Certified correlations of the spin-½ XYZ J₁–J₂ chain with a field along z

Each site n ∈ ℤ has a spin Sₙ of length ½ (ħ = 1), and

H = Σₙ [SˣₙSˣₙ₊₁ + 0.75 SʸₙSʸₙ₊₁ + 0.2 SᶻₙSᶻₙ₊₁ + 1.5 SˣₙSˣₙ₊₂ + 1.125 SʸₙSʸₙ₊₂ + 0.3 SᶻₙSᶻₙ₊₂ − Sᶻₙ].

Bound the mean of O = SˣₙSˣₙ₊₂, averaged over n, in every ground state, and then other correlations.

Bounds are rounded outwards (lower ones down, upper ones up). Widths come from the printed bounds.

The spectrum of O runs from −0.25 to 0.25. A matrix-product state of bond dimension χ = 48 has energy at most U = −0.5525 per site. A ground state of H is a trial state for H + tΣₙO, so if that operator's energy is at least L(t), then t⟨O⟩ ≥ L(t) − U.

For t = −1, that operator is the sum of the translates of

K = 0.5 Sˣ₁Sˣ₂ + 0.5 Sˣ₂Sˣ₃ + 0.375 Sʸ₁Sʸ₂ + 0.375 Sʸ₂Sʸ₃ + 0.1 Sᶻ₁Sᶻ₂ + 0.1 Sᶻ₂Sᶻ₃ + 0.5 Sˣ₁Sˣ₃ + 1.125 Sʸ₁Sʸ₃ + 0.3 Sᶻ₁Sᶻ₃ − 0.45 Sᶻ₁ − 0.1 Sᶻ₂ − 0.45 Sᶻ₃.

The sectors of K begin at −0.43125 for even parity under Π(−1)^(s − m) and −0.53125 for odd. So ⟨O⟩ ≤ (−0.53125 + 0.5525)/(−1) ≤ −0.021.

Averaged over translations, any state's density matrix on S₁…S₇ has equal marginals on its first and last six spins. Minimizing the energy over all such matrices, at round values of t picked with hindsight from the optimization below, gives:

t | L(t) | ⟨O⟩
−2 | −0.542 | ≤ −0.005
−1 | −0.459 | ≤ −0.093
−0.5 | −0.507 | ≤ −0.091
0.5 | −0.664 | ≥ −0.223
1 | −0.763 | ≥ −0.211
2 | −0.979 | ≥ −0.214

With t optimized for each side, and shown rounded, the interval closes as follows. Each row rests on separate certificates, which are not printed. At infinite t, H drops out, which leaves a bound on O alone, such as an end of its spectrum. Widths are fractions of the operator's spectral range.

cluster | L(0) | best t (lower, upper) | ⟨O⟩ | width | time
S₁S₂S₃ | −0.732 | ∞, −1.405 | −0.25 to −0.046 | 41% | 0.03 s
S₁…S₄ | −0.732 | ∞, −1.295 | −0.25 to −0.064 | 37% | 0.04 s
S₁…S₅ | −0.627 | 4.0, −0.932 | −0.234 to −0.081 | 31% | 0.05 s
S₁…S₆ | −0.627 | 4.0, −1.026 | −0.234 to −0.087 | 29% | 0.08 s
S₁…S₇ | −0.577 | 1.14, −0.745 | −0.210 to −0.097 | 23% | 0.7 s

Without any U, S₁…S₇ allows −0.25 to 0.25; with U = −0.49999 (χ = 1), −0.237 to −0.041; with U = −0.527 (χ = 2), −0.226 to −0.068; with U = −0.5494 (χ = 4), −0.212 to −0.093.

The same method bounds other means. The last two columns, from the density matrix that gives L(0) and from the trial state, are uncertified.

operator | spectral range | proved on S₁…S₇ | width | at L(0) | trial state
SˣₙSˣₙ₊₁ | 0.5 | −0.035 to 0.015 | 10% | −0.005 | −0.004
SʸₙSʸₙ₊₁ | 0.5 | −0.036 to 0.020 | 11% | −0.006 | −0.011
SᶻₙSᶻₙ₊₁ | 0.5 | −0.023 to 0.086 | 22% | 0.029 | 0.024
SˣₙSˣₙ₊₂ | 0.5 | −0.210 to −0.097 | 23% | −0.158 | −0.163
SʸₙSʸₙ₊₂ | 0.5 | −0.177 to −0.050 | 25% | −0.118 | −0.098
SᶻₙSᶻₙ₊₂ | 0.5 | −0.120 to 0.032 | 30% | −0.042 | −0.037
Sᶻₙ | 1 | 0.074 to 0.278 | 20% | 0.190 | 0.180
SˣₙSˣₙ₊₃ | 0.5 | −0.031 to 0.089 | 24% | 0.013 | 0.009
SᶻₙSᶻₙ₊₃ | 0.5 | −0.022 to 0.098 | 24% | 0.042 | 0.036

The signs of ⟨SˣₙSˣₙ₊₁⟩, ⟨SʸₙSʸₙ₊₁⟩, ⟨SᶻₙSᶻₙ₊₁⟩, ⟨SᶻₙSᶻₙ₊₂⟩, ⟨SˣₙSˣₙ₊₃⟩ and ⟨SᶻₙSᶻₙ₊₃⟩ stay open.